A lower bound worked in full for methylketene (CH₃CHCO) with C3–H2 and C3–H4 at 1.3 Å, (4e, 4o)

The model geometry is Cs, with these bond lengths in Å: C1–O 1.17; C1–C2 1.29; C2–C3 1.50; C2–H1 1.08; C3–H2, C3–H4 1.09; C3–H3 1.09. Angles: O–C1–C2 180°, C1–C2–C3 124°, H1–C2–C3 117°, H3–C3–C2 111°, H2–C3–C2 110°. Dihedrals: H2–C3–C2–C1 −120°, C1–C2–C3–H3 0°, H1–C2–C3–H3 180°. From there C3–H2 and C3–H4 are set to 1.3 Å, the pieces moving rigidly. H is the Coulomb Hamiltonian of 4 electrons in the 4 natural orbitals of a ¹A′ CASSCF/6-31G solution, with 13 inner orbitals (11 a′, 2 a″) kept full.

Orbitals (Cs labels; main atomic weights):
1 (a′): σ(C3–H2, C3–H4); H2/H4 1s 44%, C3 2p 36%
2 (a″): σ(C3–H2, C3–H4); C3 2p 51%, H2/H4 1s 48%
3 (a′): σ*(C3–H2, C3–H4); H2/H4 1s 54%, C3 2p 23%
4 (a″): σ*(C3–H2, C3–H4); H2/H4 1s 52%, C3 2p 46%

With E_pq = Σ_σ a†_pσ a_qσ, and leaving out the constant energy of the nuclei and inner orbitals, H = Σ h_pq E_pq + ½ Σ (pq|rs)(E_pq E_rs − δ_qr E_ps). The integrals below, rounded to whole millihartrees (mEh), define this finite model, whose lower bounds say nothing about the continuum. Those not related to them by permutation symmetry are zero.
h₁₁ = −1977, h₂₂ = −1783, h₃₃ = −1347, h₄₄ = −1270, h₁₃ = −205, h₂₄ = 124
(11|11) = 532, (22|22) = 466, (33|33) = 555, (44|44) = 533, (11|22) = 467, (11|33) = 528, (11|44) = 476, (22|33) = 473, (22|44) = 480, (33|44) = 500
(12|12) = 115, (13|13) = 125, (14|14) = 49, (23|23) = 72, (24|24) = 120, (34|34) = 110
(11|13) = 80, (11|24) = −27, (12|14) = 39, (12|23) = −58, (12|34) = −105, (13|22) = 33, (13|24) = −94, (13|33) = 77, (13|44) = 56, (14|23) = −58, (14|34) = −44, (22|24) = −35, (23|34) = 63, (24|33) = −23, (24|44) = −71

Enclose its lowest singlet energy E by a trial state and a certificate short enough to check.

Energy bounds are rounded outwards (lower ones down, upper ones up), and floors on eigenvalues and the certificate's constant are rounded down. Gaps come from the printed energies.

The determinant Φ with occupations |2200⟩ has E₀ = 2h₁₁ + 2h₂₂ + (11|11) + (22|22) + 4(11|22) − 2(12|12) = −4884. These orthogonal functions have its spin:
E₄₂²Φ/2, with coupling to Φ (24|24) = 120, lies −2h₂₂ + 2h₄₄ − (22|22) + (44|44) − 4(11|22) + 4(11|44) + 2(12|12) − 2(14|14) = 1261 above it
E₃₁²Φ/2, with coupling to Φ (13|13) = 125, lies −2h₁₁ + 2h₃₃ − (11|11) + (33|33) − 4(11|22) + 4(22|33) + 2(12|12) − 2(23|23) = 1393 above it
E₃₁E₄₂Φ, with squared norm 4 and coupling to Φ 4(13|24) − 2(14|23) = −260
E₃₂²Φ/2, with coupling to Φ (23|23) = 72
E₄₁²Φ/2, with coupling to Φ (14|14) = 49
On Φ and these, H − E₀ has the lower triangle [0; 120, 1261; 125, 0, 1393; −260, −166, −166, 6012; 72, 110, 115, 326, 1185; 49, 115, 110, 326, 0, 1457]. The coefficients 1, −0.08, −0.08, 0.04, −0.06, −0.03 give E ≤ −4884 − 36.3803/1.0237 ≤ −4919.53. Full CI, which is numerically exact, gives E ≤ −4932.407, so the correlation energy E₀ − E is 48.407 mEh.

On 4 electrons, H is a sum over pairs of K = (h + h′)/3 + v, where h and h′ act on the pair's two electrons and v is their repulsion. A singlet has on average 3 singlet and 3 triplet pairs. Each costs at least K's lowest eigenvalue for its spin (the D condition). The normalized pair 11 has 2×(−1977)/3 + 532 = −786.0, and 12 has (−1977 − 1783)/3 + 467 ± 115. Here are K's blocks, as rounded lower triangles, each with a floor on its eigenvalues that was proved by exact elimination.
Singlet 11, 13, 22, 24, 33, 44: [−786.0; 16.5, −455.0; 115.0, −82.0, −722.7; 55.2, −163.0, 9.0, −417.7; 125.0, 12.3, 72.0, 89.1, −343.0; 49.0, −62.2, 120.0, −42.0, 110.0, −313.7] ≥ −895.9
Singlet 12, 14, 23, 34: [−671.3; 53.3, −557.3; −93.3, −199.0, −498.3; −152.0, −56.3, 81.3, −262.3] ≥ −748.8
Triplet 12, 14, 23, 34: [−901.3; −24.7, −655.3; −22.7, −11.0, −642.3; −36.0, 31.7, 44.7, −482.3] ≥ −907.9
Triplet 13, 24: [−705.0; −47.0, −657.7] ≥ −734.0
So E ≥ −3×895.9 − 3×907.9 = −5411.4, a gap of 990% of the correlation energy.

Holes give the Q condition. The full shell has the Fock elements F₁₁ = −1977 + 532 + 2×467 − 115 + 2×528 − 125 + 2×476 − 49 = 1208, F₂₂ = −1783 + 466 + 2×467 − 115 + 2×473 − 72 + 2×480 − 120 = 1216, F₃₃ = −1347 + 555 + 2×528 − 125 + 2×473 − 72 + 2×500 − 110 = 1903, F₄₄ = −1270 + 533 + 2×476 − 49 + 2×480 − 120 + 2×500 − 110 = 1896, F₁₃ = 232 and F₂₄ = −184, and the energy tr(h + F) = −154. Its 4 holes have −F for h and the same repulsion, and form 3 singlet and 3 triplet pairs.
Singlet 11, 13, 22, 24, 33, 44: [−273.3; 3.8, −384.0; 115.0, −82.0, −344.7; 55.2, −163.0, 37.2, −437.3; 125.0, −0.5, 72.0, 89.1, −713.7; 49.0, −62.2, 120.0, −13.7, 110.0, −731.0] ≥ −862.7
Singlet 12, 14, 23, 34: [−226.0; 73.3, −509.7; −102.3, −199.0, −494.7; −152.0, −65.3, 101.3, −656.3] ≥ −730.8
Triplet 12, 14, 23, 34: [−456.0; −4.7, −607.7; −13.7, −11.0, −638.7; −36.0, 22.7, 24.7, −876.3] ≥ −883.7
Triplet 13, 24: [−634.0; −47.0, −677.3] ≥ −707.5
So E ≥ −154 − 3×862.7 − 3×883.7 = −5393.2, a gap of 952%.

Subtracting squares first does better. Let γ_pq = ⟨E_pq⟩ and Γ_pq,rs = Σ_στ ⟨a†_pσ a†_qτ a_sτ a_rσ⟩ = Γ_qp,sr = Γ_rs,pq in a real state, so that ⟨H⟩ = Σ h_pq γ_pq + ½ Σ (pr|qs) Γ_pq,rs. ‖B‖² is ⟨B†B⟩ summed over any spin components, P†_pq = a†_p↑a†_q↓ + a†_q↑a†_p↓ (one term if p = q), and σ_pq = a†_p σ a_q with Pauli's matrices.
s₁ = ‖P†₁₂ − 0.49P†₂₃ + 0.32P†₁₄ − 0.14P†₃₄‖² = 2.7242 − 1.1024γ₁₁ − 1.2401γ₂₂ − 0.2597γ₃₃ − 0.122γ₄₄ + 1.0696γ₁₃ − 0.7772γ₂₄ + Γ₁₂,₁₂ + Γ₁₂,₂₁ + 0.1024Γ₁₄,₁₄ + 0.1024Γ₁₄,₄₁ + 0.2401Γ₂₃,₂₃ + 0.2401Γ₂₃,₃₂ + 0.0196Γ₃₄,₃₄ + 0.0196Γ₃₄,₄₃ + 0.64Γ₁₂,₁₄ − 0.98Γ₁₂,₂₃ − 0.98Γ₁₂,₃₂ − 0.28Γ₁₂,₃₄ + 0.64Γ₁₂,₄₁ − 0.28Γ₁₂,₄₃ − 0.3136Γ₁₄,₂₃ − 0.3136Γ₁₄,₃₂ − 0.0896Γ₁₄,₃₄ − 0.0896Γ₁₄,₄₃ + 0.1372Γ₂₃,₃₄ + 0.1372Γ₂₃,₄₃
s₂ = ‖P†₂₂ + 0.69P†₁₁ + 0.14P†₃₃ + 0.12P†₄₄‖² = 1.5101 − 0.4761γ₁₁ − γ₂₂ − 0.0196γ₃₃ − 0.0144γ₄₄ + 0.23805Γ₁₁,₁₁ + 0.5Γ₂₂,₂₂ + 0.0098Γ₃₃,₃₃ + 0.0072Γ₄₄,₄₄ + 0.69Γ₁₁,₂₂ + 0.0966Γ₁₁,₃₃ + 0.0828Γ₁₁,₄₄ + 0.14Γ₂₂,₃₃ + 0.12Γ₂₂,₄₄ + 0.0168Γ₃₃,₄₄
s₃ = ‖P†₂₂ − 0.97P†₁₃ + 0.52P†₂₄ + 0.11P†₄₄‖² = 3.4347 − 0.9409γ₁₁ − 1.2704γ₂₂ − 0.9409γ₃₃ − 0.2825γ₄₄ − 1.1544γ₂₄ + 0.9409Γ₁₃,₁₃ + 0.9409Γ₁₃,₃₁ + 0.5Γ₂₂,₂₂ + 0.2704Γ₂₄,₂₄ + 0.2704Γ₂₄,₄₂ + 0.00605Γ₄₄,₄₄ − 1.94Γ₁₃,₂₂ − 1.0088Γ₁₃,₂₄ − 1.0088Γ₁₃,₄₂ − 0.2134Γ₁₃,₄₄ + 1.04Γ₂₂,₂₄ + 0.11Γ₂₂,₄₄ + 0.1144Γ₂₄,₄₄
s₄ = ‖E₂₄ − 0.78E₁₃ − 0.18E₃₁ + 0.17E₄₂‖² = 0.0324γ₁₁ + 0.0289γ₂₂ + 0.6084γ₃₃ + γ₄₄ + 0.6408Γ₁₃,₃₁ + 1.0289Γ₂₄,₄₂ + 0.2808Γ₁₁,₃₃ − 0.6252Γ₁₂,₃₄ − 1.6212Γ₁₄,₃₂ + 0.34Γ₂₂,₄₄
s₅ = ‖σ₁₃ − 0.71σ₂₄ − 0.13σ₃₁ + 0.11σ₄₂‖² = 0.0507γ₁₁ + 0.0363γ₂₂ + 3γ₃₃ + 1.5123γ₄₄ − 2.0338Γ₁₃,₁₃ − 1.0169Γ₁₃,₃₁ − 1.0324Γ₂₄,₂₄ − 0.5162Γ₂₄,₄₂ + 0.78Γ₁₁,₃₃ − 0.4046Γ₁₂,₃₄ − 0.8092Γ₁₂,₄₃ + 2.8972Γ₁₄,₂₃ + 1.4486Γ₁₄,₃₂ + 0.4686Γ₂₂,₄₄
s₆ = ‖E₁₂ − 0.9E₃₄‖² = γ₂₂ + 0.81γ₄₄ + Γ₁₂,₂₁ + 0.81Γ₃₄,₄₃ − 1.8Γ₁₄,₂₃
s₇ = ‖P†₁₁ + 0.66P†₂₄ − 0.15P†₁₃ + 0.11P†₃₃‖² = 1.9283 − 1.0225γ₁₁ − 0.4356γ₂₂ − 0.0346γ₃₃ − 0.4356γ₄₄ + 0.333γ₁₃ + 0.5Γ₁₁,₁₁ + 0.0225Γ₁₃,₁₃ + 0.0225Γ₁₃,₃₁ + 0.4356Γ₂₄,₂₄ + 0.4356Γ₂₄,₄₂ + 0.00605Γ₃₃,₃₃ − 0.3Γ₁₁,₁₃ + 1.32Γ₁₁,₂₄ + 0.11Γ₁₁,₃₃ − 0.198Γ₁₃,₂₄ − 0.033Γ₁₃,₃₃ − 0.198Γ₁₃,₄₂ + 0.1452Γ₂₄,₃₃
s₈ = ‖E₂₃ − 0.85E₁₄ + 0.1E₃₂ − 0.07E₄₁‖² = 0.0049γ₁₁ + 0.01γ₂₂ + γ₃₃ + 0.7225γ₄₄ + 0.7274Γ₁₄,₄₁ + 1.01Γ₂₃,₃₂ + 0.119Γ₁₁,₄₄ − 0.31Γ₁₂,₄₃ − 1.714Γ₁₃,₄₂ + 0.2Γ₂₂,₃₃
s₉ = ‖E₁₃ + 0.26E₄₄ − 0.11E₄₂ + 0.1E₃₁‖² = 0.01γ₁₁ + 0.0121γ₂₂ + γ₃₃ + 0.0676γ₄₄ − 0.0572γ₂₄ + 1.01Γ₁₃,₃₁ + 0.0121Γ₂₄,₄₂ + 0.0676Γ₄₄,₄₄ + 0.2Γ₁₁,₃₃ − 0.22Γ₁₂,₃₄ − 0.022Γ₁₄,₃₂ + 0.572Γ₁₄,₃₄ − 0.0572Γ₂₄,₄₄
s₁₀ = ‖P†₁₃ + 0.23P†₂₄ − 0.03P†₃₃‖² = 2.1067 − γ₁₁ − 0.0529γ₂₂ − 1.0009γ₃₃ − 0.0529γ₄₄ + 0.06γ₁₃ + Γ₁₃,₁₃ + Γ₁₃,₃₁ + 0.0529Γ₂₄,₂₄ + 0.0529Γ₂₄,₄₂ + 0.00045Γ₃₃,₃₃ + 0.46Γ₁₃,₂₄ − 0.06Γ₁₃,₃₃ + 0.46Γ₁₃,₄₂ − 0.0138Γ₂₄,₃₃

In ⟨H⟩ − 106s₁ − 161.8s₂ − 55s₃ − 168.1s₄ − 21s₅ − 43.1s₆ − 49s₇ − 141s₈ − 81s₉ − 3.7s₁₀, these coefficients change:
constant: −2.7242×106 − 1.5101×161.8 − 3.4347×55 − 1.9283×49 − 2.1067×3.7 ≥ −824.29
γ₁₁: −1977 + 1.1024×106 + 0.4761×161.8 + 0.9409×55 − 0.0324×168.1 − 0.0507×21 + 1.0225×49 − 0.0049×141 − 0.01×81 + 3.7 ≈ −1685.57
γ₂₂: −1783 + 1.2401×106 + 161.8 + 1.2704×55 − 0.0289×168.1 − 0.0363×21 − 43.1 + 0.4356×49 − 0.01×141 − 0.0121×81 + 0.0529×3.7 ≈ −1449.45
γ₃₃: −1347 + 0.2597×106 + 0.0196×161.8 + 0.9409×55 − 0.6084×168.1 − 3×21 + 0.0346×49 − 141 − 81 + 1.0009×3.7 ≈ −1646.42
γ₄₄: −1270 + 0.122×106 + 0.0144×161.8 + 0.2825×55 − 168.1 − 1.5123×21 − 0.81×43.1 + 0.4356×49 − 0.7225×141 − 0.0676×81 + 0.0529×3.7 ≈ −1559.78
γ₁₃: −410 − 1.0696×106 − 0.333×49 − 0.06×3.7 ≈ −539.92
γ₂₄: 248 + 0.7772×106 + 1.1544×55 + 0.0572×81 ≈ 398.51
Γ₁₁,₁₁: 266 − 0.23805×161.8 − 0.5×49 ≈ 202.98
Γ₁₂,₁₂: 467 − 106 = 361
Γ₁₂,₂₁: 115 − 106 − 43.1 = −34.1
Γ₁₃,₁₃: 528 − 0.9409×55 + 2.0338×21 − 0.0225×49 − 3.7 ≈ 514.16
Γ₁₃,₃₁: 125 − 0.9409×55 − 0.6408×168.1 + 1.0169×21 − 0.0225×49 − 1.01×81 − 3.7 ≈ −99.73
Γ₁₄,₁₄: 476 − 0.1024×106 ≈ 465.15
Γ₁₄,₄₁: 49 − 0.1024×106 − 0.7274×141 ≈ −64.42
Γ₂₂,₂₂: 233 − 0.5×161.8 − 0.5×55 = 124.6
Γ₂₃,₂₃: 473 − 0.2401×106 ≈ 447.55
Γ₂₃,₃₂: 72 − 0.2401×106 − 1.01×141 ≈ −95.86
Γ₂₄,₂₄: 480 − 0.2704×55 + 1.0324×21 − 0.4356×49 − 0.0529×3.7 ≈ 465.27
Γ₂₄,₄₂: 120 − 0.2704×55 − 1.0289×168.1 + 0.5162×21 − 0.4356×49 − 0.0121×81 − 0.0529×3.7 ≈ −79.51
Γ₃₃,₃₃: 277.5 − 0.0098×161.8 − 0.00605×49 − 0.00045×3.7 ≈ 275.62
Γ₃₄,₃₄: 500 − 0.0196×106 ≈ 497.92
Γ₃₄,₄₃: 110 − 0.0196×106 − 0.81×43.1 ≈ 73.01
Γ₄₄,₄₄: 266.5 − 0.0072×161.8 − 0.00605×55 − 0.0676×81 ≈ 259.53
Γ₁₁,₁₃: 160 + 0.3×49 = 174.7
Γ₁₁,₂₂: 115 − 0.69×161.8 ≈ 3.36
Γ₁₁,₂₄: 78 − 1.32×49 = 13.32
Γ₁₁,₃₃: 125 − 0.0966×161.8 − 0.2808×168.1 − 0.78×21 − 0.11×49 − 0.2×81 ≈ 24.2
Γ₁₁,₄₄: 49 − 0.0828×161.8 − 0.119×141 ≈ 18.82
Γ₁₂,₁₄: −54 − 0.64×106 = −121.84
Γ₁₂,₂₃: −116 + 0.98×106 = −12.12
Γ₁₂,₃₂: 66 + 0.98×106 = 169.88
Γ₁₂,₃₄: −188 + 0.28×106 + 0.6252×168.1 + 0.4046×21 + 0.22×81 ≈ −26.91
Γ₁₂,₄₁: 78 − 0.64×106 = 10.16
Γ₁₂,₄₃: −116 + 0.28×106 + 0.8092×21 + 0.31×141 ≈ −25.62
Γ₁₃,₂₂: −116 + 1.94×55 = −9.3
Γ₁₃,₂₄: −210 + 1.0088×55 + 0.198×49 − 0.46×3.7 ≈ −146.52
Γ₁₃,₃₃: 154 + 0.033×49 + 0.06×3.7 ≈ 155.84
Γ₁₃,₄₂: −116 + 1.0088×55 + 0.198×49 + 1.714×141 − 0.46×3.7 ≈ 189.16
Γ₁₃,₄₄: −88 + 0.2134×55 ≈ −76.26
Γ₁₄,₂₃: −210 + 0.3136×106 − 2.8972×21 + 1.8×43.1 ≈ −160.02
Γ₁₄,₃₂: −188 + 0.3136×106 + 1.6212×168.1 − 1.4486×21 + 0.022×81 ≈ 89.13
Γ₁₄,₃₄: 112 + 0.0896×106 − 0.572×81 ≈ 75.17
Γ₁₄,₄₃: −88 + 0.0896×106 ≈ −78.5
Γ₂₂,₂₄: −70 − 1.04×55 = −127.2
Γ₂₂,₃₃: 72 − 0.14×161.8 − 0.2×141 ≈ 21.15
Γ₂₂,₄₄: 120 − 0.12×161.8 − 0.11×55 − 0.34×168.1 − 0.4686×21 ≈ 27.54
Γ₂₃,₃₄: 126 − 0.1372×106 ≈ 111.46
Γ₂₃,₄₃: −46 − 0.1372×106 ≈ −60.54
Γ₂₄,₃₃: 126 − 0.1452×49 + 0.0138×3.7 ≈ 118.94
Γ₂₄,₄₄: −142 − 0.1144×55 + 0.0572×81 ≈ −143.66
Γ₃₃,₄₄: 110 − 0.0168×161.8 ≈ 107.28
Sharing each, unrounded, among its equal moments gives new integrals, and a new K.
Singlet 11, 13, 22, 24, 33, 44: [−717.75; −3.73, −696.23; 3.36, −6.58, −717.10; 9.42, 21.32, 3.99, −617.32; 24.20, −17.06, 21.15, 84.10, −546.38; 18.82, −53.93, 27.54, −7.65, 107.28, −520.80] ≥ −721.24
Singlet 12, 14, 23, 34: [−718.11; 10.58, −681.06; −11.11, −35.45, −680.27; −26.26, −91.65, 91.87, −497.80] ≥ −721.23
Triplet 12, 14, 23, 34: [−649.91; 0.42, −552.22; −1.01, −124.57, −488.55; −0.65, −13.15, 19.58, −643.82] ≥ −650.01
Triplet 13, 24: [−496.78; −167.84, −458.30] ≥ −646.48
So E ≥ −824.29 − 3×721.24 − 3×650.01 = −4938.04, a gap of 12%, and with the short trial state −4938.04 ≤ E ≤ −4919.53.

What each square buys, with the weights optimized afresh each time:
square | E ≥ with those up to it | E ≥ with all but it
s₁ | −5205 | −5117.4
s₂ | −5049.2 | −5151
s₃ | −4997.8 | −4981.2
s₄ | −4969.3 | −4970.5
s₅ | −4964.4 | −4944.5
s₆ | −4959.0 | −4948.2
s₇ | −4951.0 | −4954.8
s₈ | −4941.9 | −4949.4
s₉ | −4938.3 | −4941.2
s₁₀ | −4937.9 | −4938.3

A semidefinite program over all squares of aa, a†a† and a†a (DQG) certifies −4933.676 (a gap of 2.6%, in 0.03 s). Adding T1 and T2′, the sums of two squares of cubic operators whose three-electron terms cancel, gives −4932.413 (a gap of 0.012%, in 0.08 s).